Closing an energy window from both sides: the valence electrons of AsSe at 3.60 Å

AsSe, with its nuclei 3.60 Å apart along z. We keep 11 electrons in 8 localized ROHF/def2-SVP orbitals of the doublet, and freeze the other 56. Filled in the mean field: 1 = s(Se), 2 = s(As), 3 = pz(As), 4 = px(Se), 5 = py(Se). Half filled: 6 = px(As). Empty: 7 = py(As), 8 = pz(Se).

H = Σ h_pq E_pq + ½ Σ (pq|rs)(E_pq E_rs − δ_qr E_ps), where E_pq = a_p†a_q + b_p†b_q, and a and b annihilate up and down electrons. Our bounds are for this finite model, defined by these rounded integrals, with h_pq = h_qp, (pq|rs) = (qp|rs) = (rs|pq) and all others zero. Repulsion integrals under 3 were replaced by their mean field. All energies are in millihartree.
h11 = −3581, h22 = −3104, h33 = −2705, h44 = −3002, h55 = −3000, h66 = −2591, h77 = −2578, h88 = −3030, h12 = −6, h13 = −62, h18 = 128, h23 = −152, h28 = −46, h38 = 131, h46 = 15, h57 = 28
(11|11) = 482, (11|22) = 146, (11|33) = 174, (11|44) = 429, (11|55) = 428, (11|66) = 142, (11|77) = 143, (11|88) = 413, (22|22) = 450, (22|33) = 378, (22|44) = 144, (22|55) = 144, (22|66) = 401, (22|77) = 395, (22|88) = 176, (33|33) = 361, (33|44) = 167, (33|55) = 168, (33|66) = 333, (33|77) = 329, (33|88) = 200, (44|44) = 423, (44|55) = 373, (44|66) = 141, (44|77) = 140, (44|88) = 362, (55|55) = 421, (55|66) = 140, (55|77) = 142, (55|88) = 361, (66|66) = 397, (66|77) = 347, (66|88) = 166, (77|77) = 387, (77|88) = 166, (88|88) = 395
(13|13) = 6, (14|14) = 94, (15|15) = 94, (18|18) = 88, (23|23) = 80, (26|26) = 87, (27|27) = 84, (28|28) = 9, (36|36) = 21, (37|37) = 20, (38|38) = 35, (45|45) = 24, (48|48) = 23, (58|58) = 23, (67|67) = 23, (68|68) = 3, (78|78) = 3
(11|13) = 4, (11|18) = 3, (11|23) = 28, (11|28) = −4, (11|38) = −70, (11|46) = −14, (11|57) = −20, (22|18) = −26, (22|23) = −5, (22|28) = 18, (22|38) = 65, (22|46) = 10, (22|57) = 14, (33|13) = 3, (33|18) = −31, (33|28) = 11, (33|38) = 48, (33|46) = 7, (33|57) = 10, (44|13) = 5, (44|23) = 26, (44|28) = −3, (44|38) = −58, (44|46) = −14, (44|57) = −16, (55|13) = 5, (55|23) = 26, (55|28) = −3, (55|38) = −57, (55|46) = −11, (55|57) = −19, (66|18) = −23, (66|23) = −5, (66|28) = 15, (66|38) = 53, (66|46) = 10, (66|57) = 12, (77|18) = −23, (77|23) = −4, (77|28) = 14, (77|38) = 52, (77|46) = 9, (77|57) = 14, (88|13) = 6, (88|18) = −3, (88|23) = 30, (88|38) = −58, (88|46) = −9, (88|57) = −13
(12|18) = −3, (13|18) = −22, (13|23) = 4, (13|38) = −4, (14|16) = −5, (14|26) = 4, (15|17) = −7, (15|27) = 4, (18|23) = −8, (23|28) = 23, (23|38) = −10, (24|26) = 3, (25|27) = 5, (26|68) = 5, (27|78) = 5, (28|38) = 5, (34|48) = −6, (35|58) = −6, (36|68) = 6, (37|78) = 6, (38|46) = 5, (38|57) = 7

We want a narrow window on the energy E of the lowest doublet. Is the lower bound or the trial state more at fault? The variational 2-RDM (two-electron reduced density matrix) lower bound, or bootstrap, is a semidefinite program. Its unknowns are the one- and two-body moments (expectation values), and it minimizes ⟨H⟩ under conditions that the true state meets. The moments that it finds, the minimizer, need not be those of any state. They can be taken real, and averaged over spin rotations and the changes of orbitals' signs that leave H unchanged. For an open shell, averaging over rotations makes the program smaller but the bound weaker. We start with the sum rules ⟨N⟩ = 11, ⟨E_pq N⟩ = 11⟨E_pq⟩ and ⟨S²⟩ = ¾, and with ⟨O†O⟩ ≥ 0 for every O that removes two electrons (the P condition), adds two (Q) or moves one (G). At each step we try further conditions, going on to larger ones, up to a limit, if none gains much. We shortlist them by their results, and from that list keep the cheapest that gains at least half as much as the best. We then try some larger trial states, and take the smallest that would gain more than that condition did. As if full CI were out of reach, we allow at most 856 coefficients.

For orbital 1, say, α1 = a1†a1, β1 = b1†b1, α1′ = 1 − α1, n1 = E11, m1 = 2 − n1, q1 = n1 − 1, S1 is its spin, and z1 and s1 project on zero and single occupation. A configuration lists the number of electrons in each orbital. The upper bound comes from a cheap configuration-interaction (CI) trial state, here CI in the configurations 22121111, 22221110, 22122101, 12221111, 22021112 and 22222100, at −19569.196. Its main configurations, with their weights rounded down, are 22121111 77.3%, 22221110 19.9%, 22021112 1.0%, 22122101 0.88%, 22222100 0.47%, 12221111 0.25%. We start from the minimizer's likeliest configuration, and add others, now and later, in order of their gains in perturbation theory. Numbers are computed in floating point unless they are called proved. Proved bounds are rounded outwards. Unproved energies and gains can be off by 1 in their last digit, as we round them so that they add up. Working uses the printed numbers, an expectation value given without working uses the unrounded moments, and a 0 may be a small number rounded.

Step 1. P, Q and G give −19579.437, which leaves a gap of 10.241. We show a few of the moments, rounded, in units of 10⁻⁴. We mostly pick ones that differ a lot from the trial state's, or that a test below depends on.
moment | meaning | trial state | minimizer
m4 | holes in px(Se) | 0 | 5143
m5 | holes in py(Se) | 9865 | 5727
z5 | py(Se) empty | 0 | 7
m2q6 | holes in s(As) times excess electrons in px(As) | 0 | 18
m4q6 | holes in px(Se) times excess electrons in px(As) | 0 | 664
m5q7 | holes in py(Se) times excess electrons in py(As) | 0 | 674
E83 | an electron from pz(As) to pz(Se) | −3661 | −4774
Against the trial state, the minimizer changes the terms of H that move no electrons by +26.91. Among the others, it saves most on moving an electron from pz(As) to pz(Se) (−25.15).

Erdahl's T1 condition is ⟨O†O + OO†⟩ ≥ 0 for any sum O of products of three annihilators. The three-body terms cancel. T2 is like T1, but for products of a creator followed by two annihilators. The negative eigenvalues of the whole T1 matrix, over spin orbitals, add up to −7232 in those units, with most weight on products of the orbitals 378 (8%), 466 (7%), 368 (7%) and 577 (6%). Those of T2 add up to −37654, led by 3†38 (4%), 8†38 (4%), 3†37 (3%) and 3†36 (3%).

To find the numbered tests, we scan thousands of simple inequalities at the minimizer, and pick a few that it breaks, favouring short ones with a large estimated gain.

(1) X = m5 − q7, or 3 less the electrons in py(Se) and py(As), takes integer values, so X² ≥ X.
⟨X⟩ = ⟨m5 − q7⟩ = 5727 − (−23) = 5750
⟨X²⟩ = ⟨1 + m5 + 2 z5 − s7 − 2 m5q7⟩ = 10000 + 5727 + 2(7) − 9657 − 2(674) = 4736
⟨½X(X − 1)⟩ = ½(4736) − ½(5750) = −507, which is impossible. The trial state gives 0.

(2) An odd number of electrons in s(As) and px(Se) leaves a net spin. With Y = m2 + m4 − 2 q6 − 1 and T = S2 + S4, Y + 2Tz is odd, so its square is at least 1, and averaging over rotations gives 3Y² + 4T² ≥ 3.
⟨Y²⟩ = ⟨5 − m2 − m4 + 4 q6 + 2 z2 + 2 z4 − 4 s6 + 2 m2m4 − 4 m2q6 − 4 m4q6⟩ = 50000 − 36 − 5143 + 4(−11) + 2(17) + 2(9) − 4(9731) + 2(13) − 4(18) − 4(664) = 3203
⟨T²⟩ = ⟨¾ s2 + ¾ s4 + 2 S2·S4⟩ = ¾(2) + ¾(5124) + 2(2) = 3848.5
⟨3Y² + 4T² − 3⟩ = 3(3203) + 4(3848.5) − 30000 = −4997, which is impossible. The trial state gives 0.

Braces limit O to some orbitals. Three sets in braces give the orbitals for each of O's three factors. Doublet or quartet limits O to that spin. We can ask that a few orbitals have a positive reduced density matrix, with only the electron numbers and spins that the other orbitals can complete. Its higher moments are new unknowns, shared with any other condition on those orbitals.
A condition's cost is its number of Lagrange multipliers: one for an equation or inequality, and r(r + 1)/2 for each spin block with r rows, which makes 6304 for P, Q and G. Its least eigenvalue is that of its matrix at the current minimizer, in the moments' units, with a row for each distinct product of operators. Its gain is the rise in the bound when we add it and solve again. A density matrix has a row for each allowed state. Higher moments are chosen to make the least eigenvalue as large as possible, even where kept conditions share them.
To search for good orbitals for a type of condition, we estimate the gains of many choices, solve with up to three of the most promising, and list the best. Other candidates may just take the orbitals of a numbered test. In all we solve with 12 conditions, and list 8.
condition | cost | least eigenvalue | gain
(2) alone | 1 | – | 0.232
density matrix of {5,7} | 15 | −63 | 0.276
(1) for every choice of orbitals | 28 | – | 0.582
(2) for every choice of orbitals | 168 | – | 0.324
quartet T2 on {3,4,5,8} | 300 | −240 | 0.237
density matrix of {4,5,6,7} | 847 | −21 | 1.813
T1 on {3,4,5,6,7} | 875 | −427 | 1.088
T2 on {3,4,6,7,8}†{3,5,7}{3,5,7} | 1155 | −579 | 0.928
We keep the density matrix of {4,5,6,7}, and the gap falls to 8.428.

We can also lower the upper bound. The trial state has 17 coefficients, one for each spin-adapted configuration, and we try some with more.
trial state | coefficients | fall in energy
the same CI with 20221112 and 22020122 added | 20 | 0.573
CISD (up to two electrons moved from 22121111) | 540 | 1.678
multireference CISD (up to two electrons moved from 22121111 or 22221110) | 576 | 1.743
CI with at most three singly occupied orbitals | 728 | −61.589
The condition gained more, so the trial state stays.

Step 2.
moment | meaning | trial state | minimizer
m4 | holes in px(Se) | 0 | 4834
m5 | holes in py(Se) | 9865 | 5405
S3·S8 | spin correlation of pz(As) and pz(Se) | −3566 | −4763
E83 | an electron from pz(As) to pz(Se) | −3661 | −4546
E43E86 | electrons from pz(As) to px(Se) and from px(As) to pz(Se) | 0 | −1146

The negative eigenvalues of T1 add up to −3883, led by 368 (17%), 378 (16%), 778 (7%) and 668 (7%). Those of T2 add up to −20714, led by 3†38 (7%), 3†37 (5%), 3†36 (5%) and 8†38 (4%).

(3) This tests the spins and occupations of pz(As), px(As) and pz(Se) with the T2 operators u = a6†a3a8, v = b6†b3a8 and w = b4†a3b3, writing (u,v) for ⟨u†v + vu†⟩.
(u,u) = ⟨α3α6′α8 + α3′α6α8′⟩ = ⟨¼ − ¼ q6 + ¼ q8 + ¼ m3q6 − ¼ m3q8 − ¼ q6q8 − ⅓ S3·S6 + ⅓ S3·S8 − ⅓ S6·S8⟩ = 2500 − ¼(−76) + ¼(−1612) + ¼(−92) − ¼(555) − ¼(−30) − ⅓(1914) + ⅓(−4763) − ⅓(−2148) ≈ 452
(v,v) = ⟨β3β6′α8 + β3′β6α8′⟩ = ⟨¼ − ¼ q6 + ¼ q8 + ¼ m3q6 − ¼ m3q8 − ¼ q6q8 − ⅓ S3·S6 − ⅓ S3·S8 + ⅓ S6·S8⟩ = 2500 − ¼(−76) + ¼(−1612) + ¼(−92) − ¼(555) − ¼(−30) − ⅓(1914) − ⅓(−4763) + ⅓(−2148) ≈ 2195
(w,w) = ⟨α3β3β4′ + α3′β3′β4⟩ = ⟨½ m4 + z3 − ½ m3m4⟩ = ½(4834) + 120 − ½(3561) = 756.5
(u,v) = ⟨a3†b6†b3a6⟩ = ⟨−⅔ S3·S6⟩ = −⅔(1914) = −1276
(u,w) = ⟨a8†b4†b3a6⟩ = ⟨⅓ E43E86 + ⅙ E83E46⟩ = ⅓(−1146) + ⅙(838) ≈ −242
(v,w) = ⟨a8†b4†b6a3⟩ = ⟨⅙ E43E86 + ⅓ E83E46⟩ = ⅙(−1146) + ⅓(838) ≈ 88
For O = 3u + 2v + w, (O,O) = 9(452) + 4(2195) + 756.5 + 12(−1276) + 6(−242) + 4(88) = −2807.5, which is impossible. The trial state gives 979.

(4) W = 3 S3·S8 − 5 S3·S6 vanishes unless pz(As) has an unpaired electron. If only orbital 8 has one too, W ≥ −9/4, and if only 6 has, W ≥ −5/4. If both have, W is −½ in the quartet and −3 or 4 in the doublets. So W ≥ −3 s3.
⟨3 s3 + 3 S3·S8 − 5 S3·S6⟩ = 3(7641) + 3(−4763) − 5(1914) = −936, which is impossible. The trial state gives 3075.

T2′ extends T2 by letting each of its two squares add its own single annihilators, on any of the same orbitals, to O.
We solve with 11 conditions, and list 7.
condition | cost | least eigenvalue | gain
(3) with any coefficients | 6 | −251 | 0.185
density matrix of {3,6,8} | 104 | −36 | 0.670
quartet T2 on {3,4,5,8} | 300 | −237 | 0.204
(4) for every choice of orbitals | 336 | – | 0.081
T1 on {3,5,6,7,8} | 875 | −375 | 1.137
T1 on {3,4,5,6,7} | 875 | −2.3 | 0.000
T2′ on {3,8}†{3,8}{4,5,6,7} | 1126 | −533 | 0.851
The last addition has cut the gain of T1 on {3,4,5,6,7} from 1.088 to 0.000. We keep the density matrix of {3,6,8}, and the gap falls to 7.758.

trial state | coefficients | fall in energy
the same CI with 20221112 and 22020122 added | 20 | 0.573
the same CI with 20221112, 22020122, 22022102 and 21121112 added | 26 | 0.933
CISD (up to two electrons moved from 22121111) | 540 | 1.678
multireference CISD (up to two electrons moved from 22121111 or 22221110) | 576 | 1.743
We move to the same CI with 20221112, 22020122, 22022102 and 21121112 added, at −19570.129, and the gap falls to 6.825.

Step 3.
moment | meaning | trial state | minimizer
m4 | holes in px(Se) | 0 | 5779
m5 | holes in py(Se) | 9852 | 4495
z5 | py(Se) empty | 8 | 7
E83 | an electron from pz(As) to pz(Se) | −3703 | −4420
E83E64 | electrons from pz(As) to pz(Se) and from px(Se) to px(As) | 0 | −3352
Against the trial state, the minimizer changes the terms of H that move no electrons by +14.24. Among the others, it saves most on moving an electron from pz(As) to pz(Se) (−13.96).

The negative eigenvalues of T1 add up to −4371, led by 378 (14%), 678 (10%), 668 (9%) and 778 (7%). Those of T2 add up to −22912, led by 3†38 (6%), 3†37 (4%), 3†36 (4%) and 8†38 (3%).

(5) The spin of py(Se) can't pair fully with pz(As), px(As) and py(As) at once. They have spin j ≤ 3/2, and its product with a spin ½ is at least −(j + 1)/2. So S5·(S3 + S6 + S7) ≥ −(5/4) s5.
⟨(5/4) s5 + S3·S5 + S5·S6 + S5·S7⟩ = (5/4)(4481) + (−1820) + (−2050) + (−2369) ≈ −638, which is impossible. The trial state gives 552. Mixing in 638/1190 ≈ 54% of the trial state would repair it, so alone it can close at most that much of the gap.

(6) This tests the amplitude for moving two electrons from pz(As) and px(Se) to px(As) and pz(Se) with the T2 operators u = b3†a6b6, v = b8†a4b6 and w = b8†b4a6.
(u,u) = ⟨β3′α6β6 + β3α6′β6′⟩ = ⟨½ − ½ q6 − ½ s6 + ½ m3q6⟩ = 140
(v,v) = ⟨α4β6β8′ + α4′β6′β8⟩ = ⟨¼ + ¼ q6 − ¼ q8 − ¼ m4q6 + ¼ m4q8 − ¼ q6q8 − ⅓ S4·S6 + ⅓ S4·S8 − ⅓ S6·S8⟩ = 4715
(w,w) = ⟨β4α6β8′ + β4′α6′β8⟩ = ⟨¼ + ¼ q6 − ¼ q8 − ¼ m4q6 + ¼ m4q8 − ¼ q6q8 − ⅓ S4·S6 − ⅓ S4·S8 + ⅓ S6·S8⟩ = 1950
(u,v) = ⟨−a6†b8†b3a4⟩ = ⟨−⅙ E63E84 − ⅓ E83E64⟩ = 1046
(u,w) = ⟨−b6†b8†b4b3⟩ = ⟨−⅙ E63E84 + ⅙ E83E64⟩ = −630
(v,w) = ⟨−a4†b6†b4a6⟩ = ⟨⅔ S4·S6⟩ = −1415
For O = 7u − v + w, (O,O) = 49(140) + 4715 + 1950 − 14(1046) + 14(−630) − 2(−1415) = −7109, which is impossible. The trial state gives 5965. So alone it can close at most 7109/13074 ≈ 54% of the gap.

We solve with 13 conditions, and list 9.
condition | cost | least eigenvalue | gain
(5) alone | 1 | – | 0.017
(6) alone | 1 | – | 0.056
(6) with any coefficients | 6 | −148 | 0.061
quartet T2 on {2,6,7,8} | 300 | −5.4 | 0.077
T2 on {3,8}†{4,6}{4,5,6,7} | 355 | −280 | 0.562
density matrix of {3,5,6,7} | 847 | −7.5 | 0.179
T1 on {3,4,6,7,8} | 875 | −243 | 0.569
T1 on {3,5,6,7,8} | 875 | −347 | 0.831
T2′ on {5,6,7}†{3,4,8}{3,6,8} | 1656 | −358 | 0.774
We keep T2 on {3,8}†{4,6}{4,5,6,7}, and the gap falls to 6.263.

trial state | coefficients | fall in energy
CI with a fixed number of electrons in each group of orbitals (2 in {1}, 3 in {2,7}, 2 in {3,8}, 3 in {4,5}, 1 in {6}) | 36 | −5.183
the same CI with 02221112, 22220120, 22011212, 11221112, 22120121, 22201112, 02122121 and 21221111 added | 47 | 0.518
CI with at most one singly occupied orbital | 168 | −118.153
multireference CISD (up to two electrons moved from 22121111, 22221110 or 22122101) | 609 | 0.836
We move to multireference CISD (up to two electrons moved from 22121111, 22221110 or 22122101), at −19570.965, and the gap falls to 5.427.

Step 4.
moment | meaning | trial state | minimizer
m4 | holes in px(Se) | 22 | 4733
m5 | holes in py(Se) | 9825 | 5509
z2 | s(As) empty | 4 | 21
S2·S5 | spin correlation of s(As) and py(Se) | −1 | −14
E83 | an electron from pz(As) to pz(Se) | −3747 | −4407

The negative eigenvalues of T1 add up to −2517, led by 378 (16%), 778 (8%), 577 (5%) and 466 (5%). Those of T2 add up to −15070, led by 3†38 (6%), 3†37 (6%), 3†36 (5%) and 8†38 (4%).

(7) The spin of py(Se) can couple to s(As) only while that holds one electron, and S2·S5 is −¾ in a singlet and ¼ in a triplet. So S2·S5 ≥ −¾ s2.
⟨¾ s2 + S2·S5⟩ = ¾(2) + (−14) = −12.5, which is impossible. The trial state gives 2.2. So alone it can close at most 12.5/14.7 ≈ 85% of the gap.

We solve with 9 conditions, and list 6.
condition | cost | least eigenvalue | gain
(7) alone | 1 | – | 0.004
density matrix of {3,5,7,8} | 847 | −9.7 | 1.192
T1 on {3,5,6,7,8} | 875 | −241 | 0.632
T2 on {3,4,5,6,7}†{3,6,8}{3,6,8} | 1155 | −245 | 0.403
quartet T2 on {2,3,6,7,8} | 1275 | −76 | 0.154
quartet T2 on {2,3,8}†{2,3,5,6,8}{3,4,5,6,7,8} | 1830 | −13 | 0.124
We keep the density matrix of {3,5,7,8}, and the gap falls to 4.235.

trial state | coefficients | fall in energy
the same CI with 20211212, 02022122 and 20220122 added | 613 | 0.014
the same CI with 20211212, 02022122, 20220122, 20112221, 20022122, 20212202, 20212220 and 02220122 added | 619 | 0.022
The condition gained more, so the trial state stays.

We stop here, at our limit of four steps.

These four additions cost 2153. Leaving out each addition in turn would lose 1.670, 0.468, 0.386 and 1.192. For comparison, with the last trial state, P, Q and G would leave 4.966 with all of T1 at a cost of 15792, or 1.286 with all of T2′ at a cost of 164856.

For the member of the multiplet with Sz = S, which S₊ annihilates, instead of the average over rotations, P, Q and G alone would cost 18200 and leave an energy gap of 5.843.

For the conditions that we kept, the Lagrange multipliers write H as a constant plus terms with nonnegative expectation values (a sum-of-squares certificate, too long to print). Rounding them and the trial state, checking in exact arithmetic and rounding the result outwards proves −19575.201 ≤ E ≤ −19570.964.
Evaluating the certificate in the trial state shows where the remaining gap is, rounded so as to add up: 0.085 in P, 0.856 in Q, 1.702 in G, 0.460 in the density matrix of {4,5,6,7}, 0.149 in the density matrix of {3,6,8}, 0.413 in T2 on {3,8}†{4,6}{4,5,6,7} and 0.570 in the density matrix of {3,5,7,8}. Full CI, which is affordable here, gives −19571.055, so 0.090 of the gap is the trial state's own error.